Raising a lower bound a few operators at a time: the π electrons of 2-azetidinone with its O–C2 bond stretched to 2.40 Å, with one electron removed

2-azetidinone (C₃H₅NO, SMILES O=C1CCN1, with its heavy atoms numbered from the left), with its O–C2 bond stretched from 1.20 to 2.40 Å. Bond lengths in Å: C2–N 1.35. We keep 4 electrons in 3 localized RHF/6-31G orbitals, and freeze the other 34. Filled in the mean field: 1 = π(C2–N), 2 = p(O). Empty: 3 = π*(C2–N).

Let a_p and b_p remove an up and a down electron from orbital p, and E_pq = a_p†a_q + b_p†b_q. Then H = Σ h_pq E_pq + ½ Σ (pq|rs) (E_pq E_rs − δ_qr E_ps) is defined by these rounded integrals, with h_pq = h_qp and (pq|rs) = (qp|rs) = (rs|pq). Any others are set to zero. That can drop small repulsion integrals, apart from their mean field, which we add to h. With that and the rounding, this H is only a model of the active space. Energies are in millihartree.
h11 = −1379, h22 = −1569, h33 = −949, h12 = −1, h13 = 52, h23 = 14
(11|11) = 564, (11|22) = 158, (11|33) = 425, (22|22) = 788, (22|33) = 203, (33|33) = 553
(13|13) = 99, (23|23) = 2
(11|12) = −2, (11|13) = −97, (11|23) = 8, (22|12) = −3, (22|13) = 23, (22|23) = −27, (33|12) = 2, (33|13) = 56, (33|23) = 10
(12|13) = 3

Here we take one electron away, and keep the same orbitals and geometry.

E₀ is the lowest energy of this finite-basis H for N↑ = 2 up and N↓ = 1 down electrons. Write u_p = a_p†a_p and d_p = b_p†b_p for the occupations. ⟨H⟩ is linear in the moments, the expectation values of normal-ordered products, which make up the reduced density matrices (RDMs). As H is real, we can take the state to be real, so that a product and its adjoint have the same moment. Minimizing ⟨H⟩ over all values of the moments that meet a chosen set of necessary conditions is a semidefinite program, and gives a lower bound (the variational 2-RDM method, or bootstrap).

The N-representability conditions that we impose are:
- Sum rules: ⟨(N↑ − 2)X⟩ = ⟨(N↓ − 1)X⟩ = 0, where X is 1, a_p†a_q or b_p†b_q.
- Box bounds: a product of occupations has a moment between 0 and 1, and any other moment is within ±0.5.
- ⟨A†A⟩ ≥ 0 for each single operator A that is a product of one or two creators or annihilators.
- The square O†O has ⟨O†O⟩ ≥ 0 for every real combination O of the operators in a chosen basis, so that their moment matrix ⟨A†B⟩ is positive semidefinite. It has a block for each way of changing N↑ and N↓: a†a (with b†b and 1), a†b, b†a, aa, ba, bb, a†a†, a†b†, b†b†, a, b, a† and b†. Complete blocks give the P (pair), Q (hole pair) and G (particle–hole) conditions.

This H is small enough to diagonalize, so we do that first. To make a trial state, we take the main kets of the exact lowest state, and optimize and round their amplitudes. This trial state, which we don't normalize, gives an upper bound. In its kets, pq creates the singlet pair a_p†b_q† + a_q†b_p†, pp creates a_p†b_p†, and a lone p creates a_p†.
ψ = 100|11 2⟩ − 19|22 1⟩ − 13|33 2⟩ + 9|13 2⟩ + 4|22 3⟩ − 3|11 3⟩
Its energy is U ≈ −3465.296. The orbitals hold 1.92, 1.03 and 0.05 electrons. By the gap we mean U minus the lower bound, and by a gain or loss a rise or fall of the lower bound. We also solve with complete blocks beforehand, and use that bound and E₀ to judge our progress and decide when to stop.

We start with an empty basis. The bound is then −4243.

At each step we look for single operators or small groups that would rule out the current minimizer, and shortlist them, mainly by cheap estimates that use ψ. We try each candidate by solving again, and keep the one that raises the bound most per operator. Those that we show or work through are picked afterwards: the winner, and a sample that favours large gains and violations. Choices are made before rounding, and ties or very near ties are broken arbitrarily. Gains, losses and computed bounds follow from the rounded gaps, so a very small gain or loss shows as zero. Moments, matrix entries, weights and other diagnostics are each rounded from unrounded values, so they can disagree in the last digits, or show as zero when small. Numbers are computed in floating point unless they are called proved. Proved bounds are rounded outwards, and the windows between them come from the printed numbers. By the minimizer we mean the optimal moments, taken near their analytic centre if they aren't unique.

The dual solution is a certificate: it writes ⟨H⟩ as the bound plus nonnegative terms, such as weighted squares. A term's slack is its value in ψ, so the slacks add up to the gap and show where the bound, or ψ, falls short. In a tight certificate, an operator's square can therefore have a large weight only if the operator nearly annihilates ψ. A certificate's split into squares isn't unique, so squares that we quote in different places can come from different splits.

Step 1. The gap is 778. We try 22 candidates, and show 13.
Terms with most slack, taking at most one from each block: 198(0.5 + ⟨a1†b3†b1a3⟩) has 100; 164(0.5 + ⟨u3b1†b3⟩) has 80; 198(0.5 + ⟨a1†b1†b3a3⟩) has 75.
(a) The minimizer has ⟨u1b1†b3⟩ = 0.5 (0.08 in ψ; coefficient −194 in ⟨H⟩, counting every term with this moment), ⟨b1†b3⟩ = −0.25 (0.07 in ψ; coefficient 104 in ⟨H⟩), ⟨d1⟩ = 1, ⟨d3⟩ = 0, ⟨u1d1⟩ = 1 and ⟨u1d3⟩ = 0. For O = a1†b1 + a1†b3,
⟨O†O⟩ = [⟨d1⟩ − ⟨u1d1⟩] + [⟨d3⟩ − ⟨u1d3⟩] + 2[⟨b1†b3⟩ − ⟨u1b1†b3⟩] = 0.00 + 0.00 − 1.50 = −1.50, against less than 0.01 in ψ.
Adding a1†b1 and a1†b3 would constrain ⟨u1b1†b3⟩, whose box-bound term has slack 59. They gain 169.
(b) The minimizer has ⟨a1†a3⟩ = −0.5 (0.07 in ψ; coefficient 104 in ⟨H⟩), ⟨d1a1†a3⟩ = 0.5 (0.08 in ψ; coefficient −194 in ⟨H⟩), ⟨u1⟩ = 1, ⟨u3⟩ = 0 and ⟨u3d1⟩ = 0. For O = b1†a1 + b1†a3,
⟨O†O⟩ = [⟨u1⟩ − ⟨u1d1⟩] + [⟨u3⟩ − ⟨u3d1⟩] + 2[⟨a1†a3⟩ − ⟨d1a1†a3⟩] = 0.00 + 0.00 − 2.00 = −2.00, against 0.02 in ψ.
Adding b1†a1 and b1†a3 would constrain ⟨d1a1†a3⟩ and ⟨a1†a3⟩, whose box-bound terms have slack 71 + 36 = 107. They gain 182.
(c) The minimizer has ⟨a1†b3†b1a3⟩ = −0.5 (0.01 in ψ; coefficient 198 in ⟨H⟩), ⟨d3a1†a3⟩ = −0.5 (−0.01 in ψ; coefficient 112 in ⟨H⟩), ⟨u3b1†b3⟩ = −0.5 (−0.01 in ψ; coefficient 112 in ⟨H⟩) and ⟨u3d3⟩ = 0. For O = b3a1 + b1a3 + b3a3,
⟨O†O⟩ = ⟨u1d3⟩ + ⟨u3d1⟩ + ⟨u3d3⟩ + 2⟨a1†b3†b1a3⟩ + 2⟨d3a1†a3⟩ + 2⟨u3b1†b3⟩ = 0.00 + 0.00 + 0.00 − 1.00 − 1.00 − 1.00 = −3.00, against less than 0.01 in ψ.
Adding b3a1, b1a3 and b3a3 would constrain ⟨a1†b3†b1a3⟩, ⟨u3b1†b3⟩ and ⟨d3a1†a3⟩, whose box-bound terms have slack 100 + 80 + 66 = 246. They gain 312.
Gains from other candidates: a1†a3 and b1†b3 → 99; a1†a3 and d3 → 131; a1†b1, a1†b3 and a2†b3 → 176; a1†b1 and a3†b3 → 99; b1†a1, b1†a3 and b3†a3 → 306; b1†a3 and b3†a3 → 82; b3a1 and b3a3 → 131; a1†b1† and a3†b1† → 196; a1†b3†, a2†b2† and a2†b3† → 49; a1†b3† and a3†b1† → 99.
We keep b3a1, b1a3 and b3a3. Since b3a3 takes an electron from the nearly empty π*(C2–N), it nearly annihilates ψ, and its square averages to only 0.016 there. The new certificate has b3a3 in the square of b3a3 + 0.57 b3a1 + 0.36 b1a3, with weight 228.

Step 2. The gap is 466. We try 22 candidates, and show 12.
(a) The minimizer has ⟨d3a1†a2⟩ = −0.5 (0.00 in ψ; coefficient 4 in ⟨H⟩), ⟨u1d3⟩ = 0 and ⟨u2d3⟩ = 0. For O = b3a1 + b3a2,
⟨O†O⟩ = ⟨u1d3⟩ + ⟨u2d3⟩ + 2⟨d3a1†a2⟩ = 0.00 + 0.00 − 1.00 = −1.00, against 0.03 in ψ.
Adding b3a2 would constrain ⟨d3a2†a3⟩ and ⟨d3a1†a2⟩, whose box-bound terms have slack 13 + 4 = 17. It gains 33.
(b) The minimizer has ⟨u1b2†b3⟩ = −0.5 (0.02 in ψ; coefficient 16 in ⟨H⟩) and ⟨u1d2⟩ = 0. For O = b2a1 + b3a1,
⟨O†O⟩ = ⟨u1d2⟩ + ⟨u1d3⟩ + 2⟨u1b2†b3⟩ = 0.00 + 0.00 − 1.00 = −1.00, against 0.07 in ψ.
Adding b2a1 would constrain ⟨u1b2†b3⟩ and ⟨a1†b2†b1a3⟩, whose box-bound terms have slack 15 + 3 = 18. It gains 18.
(c) The minimizer has ⟨u1b1†b3⟩ = 0.5 (0.08 in ψ; coefficient −194 in ⟨H⟩), ⟨u1⟩ = 1, ⟨d1⟩ = 1, ⟨d3⟩ = 0, ⟨u1d1⟩ = 1 and ⟨b1†b3⟩ = 0. For O = a1†b1† − a1†b3†,
⟨O†O⟩ = [1 − ⟨u1⟩ − ⟨d1⟩ + ⟨u1d1⟩] + [1 − ⟨u1⟩ − ⟨d3⟩ + ⟨u1d3⟩] − 2[⟨u1b1†b3⟩ − ⟨b1†b3⟩] = 0.00 + 0.00 − 1.00 = −1.00, against less than 0.01 in ψ.
Adding a1†b1† and a1†b3† would constrain ⟨u1b1†b3⟩, whose box-bound term has slack 59. They gain 98.
Gains from other candidates: a1†a3 and d2 → 98; a1†a3 and b3†b1 → 67; a1†b2 and a3†b2 → 98; b1a1 → 161; b2a1, b3a2 and b2a3 → 155; b2a2 → 2; b2a3 → 18; a1†b3† and a2†b3† → 2; a2†b1† and a2†b3† → 98.
We keep b1a1, which takes a pair from π(C2–N). To see why b3a3 and b1a1 go together, note that b3a3|33 2⟩ = b1a1|11 2⟩. These kets have amplitudes −13 and 100 in ψ, so they cancel in b3a3 + 0.13 b1a1. Its square averages to 0.00001 in ψ, against 0.016 for b3a3 alone. The new certificate has b1a1 in the square of b3a3 − 0.72 b3a1 + 0.31 b1a1 − 0.24 b1a3, with weight 318, and its cross terms with b1a1 supply all of the coefficient 198 of ⟨a1†b1†b3a3⟩ in ⟨H⟩.

Step 3. The gap is 305. We try 22 candidates, and show 7.
(a) The minimizer has ⟨u3b1†b2⟩ = −0.5 (0.00 in ψ; coefficient 4 in ⟨H⟩), ⟨d2a1†a3⟩ = −0.5 (−0.01 in ψ; coefficient 46 in ⟨H⟩), ⟨a1†b2†b1a3⟩ = −0.5 (0.02 in ψ; coefficient 6 in ⟨H⟩), ⟨u1d2⟩ = 0, ⟨u2d3⟩ = 0.07, ⟨u3d1⟩ = 0.00, ⟨u3d2⟩ = 0, ⟨a1†b2†b3a2⟩ = 0, ⟨a2†b3†b1a3⟩ = 0 and ⟨a2†b3†b2a3⟩ = −0.5. For O = b2a3 + 0.9 b2a1 + 0.9 b1a3 + 0.4 b3a2,
⟨O†O⟩ = ⟨u3d2⟩ + 0.81⟨u1d2⟩ + 0.81⟨u3d1⟩ + 0.16⟨u2d3⟩ + 1.8⟨d2a1†a3⟩ + 1.8⟨u3b1†b2⟩ + 0.8⟨a2†b3†b2a3⟩ + 1.62⟨a1†b2†b1a3⟩ + 0.72⟨a1†b2†b3a2⟩ + 0.72⟨a2†b3†b1a3⟩ = 0.01 (diagonal) − 3.01 (cross terms) = −3.00, against 0.04 in ψ.
Adding b2a1, b3a2 and b2a3 would constrain ⟨d2a1†a3⟩, ⟨u3b2†b3⟩, ⟨u1b2†b3⟩, ⟨d3a2†a3⟩ and 7 more, whose box-bound terms have slack 95 + 17 + 15 + 13 + 18 = 158. They gain 178, and separately they gain 20, 36 and 21.
(b) The minimizer has ⟨d2⟩ = 0. For O = a1†b2 − a3†b2,
⟨O†O⟩ = [⟨d2⟩ − ⟨u1d2⟩] + [⟨d2⟩ − ⟨u3d2⟩] + 2⟨d2a1†a3⟩ = 0.00 + 0.00 − 1.00 = −1.00, against 0.02 in ψ.
Adding a1†b2 and a3†b2 would constrain ⟨d2a1†a3⟩, whose box-bound term has slack 95. They gain 98.
Gains from other candidates: a1†a3 and d2 → 95; b2a1 → 20; b2a3 → 21; a2†b1† and a2†b3† → 63; a2†b2† and a2†b3† → 47.
We keep b2a1, b3a2 and b2a3.

In tables, O combines the new operators, and perhaps some already in the basis, so that its square has a negative average at the minimizer.

Step 4. The gap is 127.1. We try 22 candidates, and show 8.
Terms with most slack: 98(0.5 + ⟨u2b1†b3⟩) has 56; 54(0.5 + ⟨d1a2†a3⟩) has 25; 40(0.5 − ⟨u2b2†b3⟩) has 19.
The off-diagonal moments that lower the minimizer's energy most, relative to ψ, are ⟨d2a2†a3⟩ = 0.5 (0.00 in ψ; coefficient −54 in ⟨H⟩), ⟨u1b1†b3⟩ = 0.22 (0.08 in ψ; coefficient −194 in ⟨H⟩), ⟨u2b1†b3⟩ = −0.5 (0.07 in ψ; coefficient 46 in ⟨H⟩) and ⟨u2b2†b3⟩ = 0.5 (0.02 in ψ; coefficient −54 in ⟨H⟩).
The minimizer has ⟨u2b2†b3⟩ = 0.5 (0.02 in ψ; coefficient −54 in ⟨H⟩), ⟨u2⟩ = 1.00, ⟨d2⟩ = 0.00, ⟨d3⟩ = 0.07, ⟨u2d2⟩ = 0.00, ⟨u2d3⟩ = 0.07 and ⟨b2†b3⟩ = 0.24. For O = a2†b2† − a2†b3†,
⟨O†O⟩ = [1 − ⟨u2⟩ − ⟨d2⟩ + ⟨u2d2⟩] + [1 − ⟨u2⟩ − ⟨d3⟩ + ⟨u2d3⟩] − 2[⟨u2b2†b3⟩ − ⟨b2†b3⟩] = 0.00 + 0.00 − 0.52 = −0.52, against 0.002 in ψ.
Adding a2†b2† and a2†b3† would constrain ⟨u2b2†b3⟩, whose box-bound term has slack 19. They gain 18.2.
Other candidates:
add | O | ⟨O†O⟩ | in ψ | gain
u1, u2, b1†b3 | b1†b3 + 0.8 u2 − 0.7 u1 | −1.0 | 0.05 | 59.6
a2†a3, d1 | a2†a3 + 0.4 d1 | −0.25 | 0.13 | 17.0
a2†b1, a2†b3 | a2†b1 − a2†b3 | −0.72 | 0.001 | 62.6
b1a2 | b3a1 + b3a2 + 0.8 b1a2 | −1.0 | 0.75 | 47.5
b2a2 | b2a2 − b2a3 | −1.0 | 0.04 | 28.7
a1†b3†, a2†b1†, a3†b1† | a2†b1† + 0.7 a1†b3† + 0.7 a3†b1† | −1.4 | 0.03 | 10.3
a2†b1†, a3†b1† | a2†b1† + 0.9 a3†b1† | −0.91 | 0.033 | 7.3
We keep b1a2, which takes a pair from π(C2–N) and p(O).

Step 5. The gap is 79.6. We try 22 candidates.
Terms with most slack: the square of b3a2 + 0.4 b1a2 + 0.25 b1a3 − 0.03 b3a1 + … with weight 125 has 28; 40(0.5 − ⟨u2b2†b3⟩) has 19.
Off the diagonal, the energy is lowered most by ⟨u1b1†b3⟩ = 0.29 (0.08 in ψ; coefficient −194 in ⟨H⟩), ⟨d2a2†a3⟩ = 0.5 (0.00 in ψ; coefficient −54 in ⟨H⟩) and ⟨u2b2†b3⟩ = 0.5 (0.02 in ψ; coefficient −54 in ⟨H⟩).
As a check, we then solve for each operator not yet in block ba, with these gains: b2a2 → 34.8.
The best of these is also the best of our candidates. We keep b2a2, which takes a pair from p(O). Note that b2a2|22 1⟩ = −b1a2|11 2⟩. These kets have amplitudes −19 and 100 in ψ, so they cancel in b2a2 − 0.19 b1a2. Its square averages to 0.0030 in ψ, against 0.035 for b2a2 alone. The new certificate has b2a2 in the square of b2a2 − 0.54 b3a2 − 0.22 b2a3 − 0.1 b1a2 + …, with weight 37, and its cross terms with b2a2 supply −40 of the coefficient −54 of ⟨u2b2†b3⟩ in ⟨H⟩.

If a square averages to −v at the minimizer, forcing it up to zero should raise the bound by about kv²/2, where k is its stiffness. A new operator often gains more than that, since it allows other squares too. One extra solve gives the stiffness of every square: 1/k = gᵀ(∇²Φ)⁻¹g, where g is the gradient of that average with respect to the independent moments, and Φ = −μ Σ log det is the interior-point solver's barrier, summed over the blocks and scalar inequalities, at the central path's point with μ = gap/200. These estimates can be a poor guide, so we leave them out at steps where box bounds account for much of the gap.

Step 6. The gap is 44.8. We try 22 candidates, and show 11.
Terms with most slack: the square of b3a2 + 0.41 b1a2 + 0.27 b1a3 − 0.03 b3a1 + … with weight 114 has 28.
(a) The minimizer has ⟨a1†b1†b3a2⟩ = 0.20 (0.00 in ψ; coefficient 6 in ⟨H⟩), ⟨u1⟩ = 0.97, ⟨u2⟩ = 1.00, ⟨d1⟩ = 0.85, ⟨d3⟩ = 0.13, ⟨u1d1⟩ = 0.84 and ⟨u2d3⟩ = 0.13. For O = a2†b3† − 0.9 a1†b1†,
⟨O†O⟩ = [1 − ⟨u2⟩ − ⟨d3⟩ + ⟨u2d3⟩] + 0.81[1 − ⟨u1⟩ − ⟨d1⟩ + ⟨u1d1⟩] − 1.8⟨a1†b1†b3a2⟩ = 0.00 + 0.02 − 0.36 = −0.34, against 0.021 in ψ.
Adding a1†b1† and a2†b3† would give the enlarged matrix the lowest eigenvalue −0.19, whose eigenvector's square has stiffness 58, which suggests a gain of 1.0. They gain 0.5. The new minimizer satisfies this square mainly by moving ⟨a1†b1†b3a2⟩ from 0.20 to 0.01.
(b) The minimizer has ⟨d1a1†a2⟩ = −0.5 (0.00 in ψ; coefficient −4 in ⟨H⟩) and ⟨u2d1⟩ = 0.85. For O = a1†b1 − a2†b1,
⟨O†O⟩ = [⟨d1⟩ − ⟨u1d1⟩] + [⟨d1⟩ − ⟨u2d1⟩] + 2⟨d1a1†a2⟩ = 0.01 + 0.00 − 1.00 = −0.99, against 0.01 in ψ.
Adding a1†b1 and a2†b1 would give eigenvalue −0.50 and stiffness 12, so we expect 1.5. They gain 0.5. The new minimizer satisfies this square mainly by moving ⟨d1a1†a2⟩ from −0.5 to 0.
(c) The minimizer has ⟨u2b1†b3⟩ = −0.34 (0.07 in ψ; coefficient 46 in ⟨H⟩) and ⟨b1†b3⟩ = −0.02. For O = a2†b1 − a2†b3,
⟨O†O⟩ = [⟨d1⟩ − ⟨u2d1⟩] + [⟨d3⟩ − ⟨u2d3⟩] − 2[⟨b1†b3⟩ − ⟨u2b1†b3⟩] = 0.00 + 0.00 − 0.64 = −0.64, against 0.001 in ψ.
Adding a2†b1 and a2†b3 would give eigenvalue −0.31 and stiffness 1200, so we expect 58, except that a gain can't exceed the gap. They gain 38.8.
Gains from other candidates: a1†a2 and u3 → 0.5; a1†b1 and a1†b3 → 38.4; a2†b2 and a2†b3 → 0.7; a3a1 and a3a2 → 0.5; a1†b1† and a1†b3† → 38.4; a1†b3† and a2†b1† → 0.4; a1†b3† and a2†b3† → 0.5; a1† and a2† → 0.5.
We keep a2†b1 and a2†b3.

Step 7. The gap is 6.00. We try 22 candidates, and show 12.
Terms with most slack: the square of b1a3 + 0.49 b3a2 − 0.25 b2a2 + 0.18 b1a2 + … with weight 102 has 2.2; 1.2(0.5 + ⟨a1†a2⟩) has 0.6.
(a) The minimizer has ⟨d1a1†a2⟩ = −0.42 (0.00 in ψ; coefficient −4 in ⟨H⟩), ⟨d1⟩ = 0.68 (0.94 in ψ), ⟨u1d1⟩ = 0.66 and ⟨u2d1⟩ = 0.68. For O = a1†b1 − a2†b1,
⟨O†O⟩ = [⟨d1⟩ − ⟨u1d1⟩] + [⟨d1⟩ − ⟨u2d1⟩] + 2⟨d1a1†a2⟩ = 0.02 + 0.00 − 0.84 = −0.82, against 0.013 in ψ.
Adding a1†b1 would give eigenvalue −0.41 and stiffness 13, so we expect 1.1. It gains 1.11.
(b) The minimizer has ⟨a1†a2⟩ = −0.5 (0.00 in ψ; coefficient −2 in ⟨H⟩), ⟨u1⟩ = 0.97, ⟨u2⟩ = 0.93, ⟨d3⟩ = 0.02, ⟨u1d3⟩ = 0.00, ⟨u2d3⟩ = 0.02 and ⟨d3a1†a2⟩ = 0.01. For O = a1†b3† − 0.9 a2†b3†,
⟨O†O⟩ = [1 − ⟨u1⟩ − ⟨d3⟩ + ⟨u1d3⟩] + 0.81[1 − ⟨u2⟩ − ⟨d3⟩ + ⟨u2d3⟩] − 1.8[⟨d3a1†a2⟩ − ⟨a1†a2⟩] = 0.01 + 0.06 − 0.92 = −0.85, against 0.014 in ψ.
Adding a1†b3† and a2†b3† would give eigenvalue −0.46 and stiffness 100, so we expect 11, except that a gain can't exceed the gap. They gain 1.22.
(c) The minimizer has ⟨d1⟩ = 0.678 (0.94 in ψ), ⟨u2d1⟩ = 0.678, ⟨u3d1⟩ = 0.01 and ⟨d1a2†a3⟩ = −0.089. For O = a2†b1 − 0.1 a3†b1,
⟨O†O⟩ = [⟨d1⟩ − ⟨u2d1⟩] + 0.01[⟨d1⟩ − ⟨u3d1⟩] + 0.2⟨d1a2†a3⟩ = 0.0000 + 0.0067 − 0.0178 = −0.0111, against 0.0046 in ψ.
Adding a3†b1 would give eigenvalue −0.016 and stiffness 4100, so we expect 0.52. It gains 1.65.
Gains from other candidates: the constant and a1†a2 → 0.87; the constant and a2†a1 → 0.57; u1 and a1†a2 → 0.88; a1†a3 and a2†a3 → 1.17; a2†a1 and u2 → 0.60; a1†b3 → 0.11; a3†b3 → 0.26; a3a1 and a3a2 → 1.17; a1† and a2† → 1.17.
We keep a3†b1, which moves an electron from π(C2–N) to π*(C2–N) and flips its spin. Note that a2†b1|11 3⟩ = −a3†b1|11 2⟩. These kets have amplitudes −3 and 100 in ψ, so they cancel in a2†b1 − 0.03 a3†b1. Its square averages to 0 in ψ, against 0.00084 for a2†b1 alone. The new certificate has a3†b1 in the square of a2†b1 − 0.03 a3†b1 + …, with weight 689.

Step 8. The gap is 4.35. We try 22 candidates, and show 9.
(a) The minimizer has ⟨u3a1†a2⟩ = −0.48 (0.00 in ψ; coefficient 4 in ⟨H⟩), ⟨u3⟩ = 0.14, ⟨u1u3⟩ = 0.13 and ⟨u2u3⟩ = 0.01. For O = a1†a3 − 0.9 a2†a3,
⟨O†O⟩ = [⟨u3⟩ − ⟨u1u3⟩] + 0.81[⟨u3⟩ − ⟨u2u3⟩] + 1.8⟨u3a1†a2⟩ = 0.01 + 0.11 − 0.86 = −0.74, against 0.030 in ψ.
Adding a1†a3 and a2†a3 would give eigenvalue −0.41 and stiffness 12, so we expect 1.0. They gain 0.47.
(b) The minimizer has ⟨a1†a2⟩ = −0.48 (0.00 in ψ; coefficient −2 in ⟨H⟩), ⟨u1⟩ = 0.99, ⟨u2⟩ = 0.87, ⟨d3⟩ = 0.01, ⟨u1d3⟩ = 0.01, ⟨u2d3⟩ = 0.01 and ⟨d3a1†a2⟩ = 0.00. For O = a1†b3† − 0.9 a2†b3†,
⟨O†O⟩ = [1 − ⟨u1⟩ − ⟨d3⟩ + ⟨u1d3⟩] + 0.81[1 − ⟨u2⟩ − ⟨d3⟩ + ⟨u2d3⟩] − 1.8[⟨d3a1†a2⟩ − ⟨a1†a2⟩] = 0.01 + 0.11 − 0.86 = −0.74, against 0.014 in ψ.
Adding a1†b3† and a2†b3† would give eigenvalue −0.42 and stiffness 12, so we expect 1.1. They gain 0.51.
(c) The minimizer has ⟨d2a1†a2⟩ = −0.44 (0.00 in ψ; coefficient −6 in ⟨H⟩), ⟨u1d2⟩ = 0.53 (0.03 in ψ), ⟨u2d2⟩ = 0.40 (0.04 in ψ) and ⟨d2⟩ = 0.53. For O = a1†b2 − 0.9 a2†b2,
⟨O†O⟩ = [⟨d2⟩ − ⟨u1d2⟩] + 0.81[⟨d2⟩ − ⟨u2d2⟩] + 1.8⟨d2a1†a2⟩ = 0.00 + 0.11 − 0.79 = −0.68, against 0.001 in ψ.
Adding a1†b2 and a2†b2 would give eigenvalue −0.47 and stiffness 15, so we expect 1.7. They gain 4.19, and separately they gain 0.54 and 0.05.
Gains from other candidates: a1†a3 and d2 → 1.64; a1†b2 → 0.54; a1†b2, a2†b2 and a3†b2 → 4.26; a1†b1† and a2†b1† → 0.54; a1†b1† and a3†b1† → 2.46; a1† and a2† → 0.47.
We keep a1†b2 and a2†b2. Note that a1†b2|22 3⟩ = a3†b1|11 2⟩. These kets have amplitudes 4 and 100 in ψ, so they cancel in a1†b2 − 0.04 a3†b1. Its square averages to 0 in ψ, against 0.0015 for a1†b2 alone. The new certificate has a1†b2 in the square of a1†b2 − 0.04 a3†b1 + …, with weight 365.

With 14 operators added, the bound is −3465.452 and the gap is 0.156. We stop here, because little is left to gain in this way.

To judge what completing one block would gain, we can add up kv²/2 over the negative eigenvectors that it would have at the last minimizer:
block | lowest eigenvalue | Σ kv²/2 | gain
a†a | −0.12 | 0.12 | 0.104
a†b | −0.11 | 0.35 | 0.104
b†a | 0 | 0 | 0.000
aa | −0.052 | 0.013 | 0.016
bb | 0 | 0 | 0.000
a†a† | 0 | 0 | 0.000
a†b† | −0.11 | 0.34 | 0.104
b†b† | 0.0061 | 0 | 0.000
Completing every block, which gives all of P, Q and G, would leave a gap of 0.052. Adding the T1 and T2 conditions as well, ⟨O†O + OO†⟩ ≥ 0 for every cubic O, would leave 0.052.

To see which of the first 7 choices still matter, we take each out of the final basis in turn:
operators | gain when added | loss if removed now
b3a1, b1a3, b3a3 | 312 | 542
b1a1 | 161 | 122.6
b2a1, b3a2, b2a3 | 178 | 153.7
b1a2 | 47.5 | 4.46
b2a2 | 34.8 | 10.04
a2†b1, a2†b3 | 38.8 | 44.3
a3†b1 | 1.65 | 5.31

For a proof in whole numbers, we take the conditions that we chose, and leave out operators or split blocks wherever that loses little. We then search for whole numbers near their sum-of-squares certificate for 40⟨H⟩, by lattice reduction and simulated annealing. Each Gram matrix Z below is given by its lower triangle. It is positive semidefinite, since in Gaussian elimination every pivot is positive, and so Σ Z_AB ⟨A†B⟩ ≥ 0.

a2†b1: 28160
a1†b2: 42 14761
a2†b3: −3906 0 7696
a2†b2: 254 −67 1364 329
a3†b1: −666 −569 53 −9 38
Pivots: 28160, 14761, 7154, 53, 0.10

b3a3: 38018
b1a3: 5233 14085
b3a1: 5240 3960 13978
b2a3: −2 −67 0 7921
b2a1: 0 120 −82 3920 1962
b1a1: 3960 −880 −887 −449 −227 687
b3a2: 1160 0 120 80 0 120 201
b2a2: 80 0 0 −320 −147 42 −118 137
b1a2: 53 414 120 −9 0 −40 7 −13 14
Pivots: 38018, 13365, 12471, 7921, 19, 1.6, 8.8, 13, 0.03

Sum rules: (N↑ − 2)(−30580 + 5660 u1 + 160 a1†a2 + 1840 a1†a3 + 660 u2 + 400 a2†a3 + 7380 u3 + 2953 d1 + 294 b1†b2 − 5986 b1†b3 + 199 d2 + 804 b2†b3 − 15898 d3) + (N↓ − 1)(−77452 + 18920 u1 − 80 a1†a2 − 6000 a1†a3 + 31513 u2 − 1520 a2†a3 − 12144 d1 + 160 b1†b2 + 1840 b1†b3 − 17134 d2 + 400 b2†b3 − 10342 d3)
Subtract the averages of all these from 40⟨H⟩. For example, these coefficients of 40⟨H⟩ split as follows:
⟨a1†a3⟩: 4160 = 4160 (sum rules)
⟨b1†b3⟩: 4160 = −7812 (a†b) + 11972 (sum rules)
⟨u1b1†b3⟩: −7760 = −1774 (ba) − 5986 (sum rules)
⟨u2a1†a3⟩: 1840 = 1840 (sum rules)
⟨d1a1†a3⟩: −7760 = −1760 (ba) − 6000 (sum rules)
⟨a1†b3†b1a3⟩: 7920 = 7920 (ba)
⟨a1†b1†b3a3⟩: 7920 = 7920 (ba)
⟨d3a1†a3⟩: 4480 = 10480 (ba) − 6000 (sum rules)
⟨u2b1†b3⟩: 1840 = 7812 (a†b) + 14 (ba) − 5986 (sum rules)
The remainder is −138612 − 7⟨u2⟩ + 35598⟨d1d2⟩ + 35526⟨d1d3⟩ + 35516⟨d2d3⟩, which by the box bounds is at least −138619.
So E₀ ≥ −138619/40. The computed bound was −3465.452, so this shorter proof gives up 0.023.

With the trial state, we have proved −3465.475 ≤ E₀ ≤ −3465.296, a window of 0.179. Our earlier diagonalization gave E₀ ≈ −3465.349, so the lower bound is off by 0.126 and the upper by 0.053.